An electron and a repulsive charge in a spherical cavity with a harmonic potential: Temple and Lehmann bounds

In effective atomic units, H = −½∇² + 1/r + 8r² acts in the 3D continuum region r < 0.5, with ψ = 0 at r = 0.5. Enclose E, the second level with ℓ = 0. Levels are counted within that sector.

Bounds, including intermediate ones, are rounded outwards (lower ones down, upper ones up). Gaps and percentages come from the printed numbers.

If E < ρ ≤ E₃, the third level, then (H − E)(H − ρ) ≥ 0. That gives Temple's E ≥ ⟨H⟩ − variance/(ρ − ⟨H⟩) whenever ⟨H⟩ < ρ. Since 1/r + 8r² ≥ 3.77, and the third level without it is at least 177.6, E₃ ≥ 181.3. Rounding down, take ρ = 181.

Put r = ½x and write the radial function as f(x). On 0 < x < 1,
  Hf = [−2x f″ − 4f′ + (2 + 2x³)f]/x.
The measure is x² dx, and f needs f(1) = 0. The first four basis functions are
  f₁ = 1 − x,  Hf₁ = 6/x − 2 + 2x² − 2x³
  f₂ = x − x²,  Hf₂ = −4/x + 14 − 2x + 2x³ − 2x⁴
  f₃ = x² − x³,  Hf₃ = −12 + 26x − 2x² + 2x⁴ − 2x⁵
  f₄ = x³ − x⁴,  Hf₄ = −24x + 42x² − 2x³ + 2x⁵ − 2x⁶
i, j | ⟨fᵢ, fⱼ⟩ | ⟨fᵢ, Hfⱼ⟩ | ⟨Hfᵢ, Hfⱼ⟩
1, 1 | 1/30 | 179/210 | 8279/315
1, 2 | 1/60 | 173/420 | 1313/126
2, 2 | 1/105 | 97/315 | 62827/3465
1, 3 | 1/105 | 76/315 | 32533/3465
2, 3 | 1/168 | 283/1260 | 8693/495
3, 3 | 1/252 | 371/1980 | 925277/45045
1, 4 | 1/168 | 199/1260 | 30953/3465
2, 4 | 1/252 | 2333/13860 | 257899/15015
3, 4 | 1/360 | 533/3465 | 394837/18018
4, 4 | 1/495 | 24301/180180 | 101399/4095

The 2×2 secular equation 21ε² − 2462ε + 49117 = 0 has roots 25.494 and 91.745 (rounded up), so E ≤ 91.745. Lehmann's vector, which maximizes the Temple bound, is near
  f = f₁ − 2f₂ = 1 − 3x + 2x²,
  Hf = 14/x − 30 + 4x + 2x² − 6x³ + 4x⁴,
with ⟨H⟩ = 275/3 ≈ 91.67 and variance 3594. Subtracting 3594/89.33 ≈ 40.23 gives E ≥ 51.4.
The 3×3 secular equation ε³ − 330.939ε² + 27299.2ε − 492545 ≈ 0 has roots 25.102, 91.585 and 214.26 (rounded up), so E ≤ 91.585. Lehmann's vector is near
  f = 7f₁ − 12f₂ − 3f₃ = 7 − 19x + 9x² + 3x³,
  Hf = 90/x − 146 − 54x + 20x² − 38x³ + 18x⁴ + 6x⁵,
with ⟨H⟩ = 113809/1243 ≈ 91.56 and variance 3522. Subtracting 3522/89.44 ≈ 39.38 gives E ≥ 52.1.
The 4×4 secular equation ε⁴ − 738.6573ε³ + 160323.3ε² − 1.117381e7 ε + 1.907453e8 ≈ 0 has roots 25.101, 85.835, 213.98 and 413.75 (rounded up), so E ≤ 85.835. Lehmann's vector is near
  f = 4f₁ + 8f₂ − 47f₃ + 31f₄ = 4 + 4x − 55x² + 78x³ − 31x⁴,
  Hf = −8/x + 668 − 1982x + 1404x² − 54x³ − 110x⁴ + 156x⁵ − 62x⁶,
with ⟨H⟩ = 1623711/18889 ≈ 85.9607 and variance 58.44. Subtracting 58.44/95.04 ≈ 0.6149 gives E ≥ 85.345.

More polynomials close the gap, which is given relative to Δ = E₃ − E ≈ 99.5:
functions | Ritz upper | Temple with Ritz's vector | Lehmann lower | gap/Δ | seconds
2 | 92 | 51 | 51 | 0.41 | 0.003
3 | 92 | 52 | 52 | 0.40 | 0.004
4 | 85.84 | 84.52 | 85.40 | 0.0044 | 0.005
5 | 85.83 | 84.59 | 85.41 | 0.0042 | 0.007
7 | 85.7674 | 85.7586 | 85.7644 | 3.0e-5 | 0.01
9 | 85.7671236 | 85.7671056 | 85.7671180 | 5.6e-8 | 0.01

The lower bound that each floor gives, with four functions (the last is min Hψ/ψ for a polynomial with two nodes):
floor | ρ | Lehmann
potential's minimum | 181.3 | 85.409
local energy | 185.3 | 85.431
At ρ = 181, raising the lower bound from 85.40 to 85.7671180 closes 83% of the 4-function gap.

Local-energy bounds on the lowest level at four values of ℓ:
ℓ | lower | upper
0 | 25.100 | 25.101
1 | 44.821 | 44.822
2 | 70.576 | 70.577
3 | 101.667 | 101.668
So E lies above the lowest levels of ℓ = 0, 1 and 2, and below every level of ℓ = 3.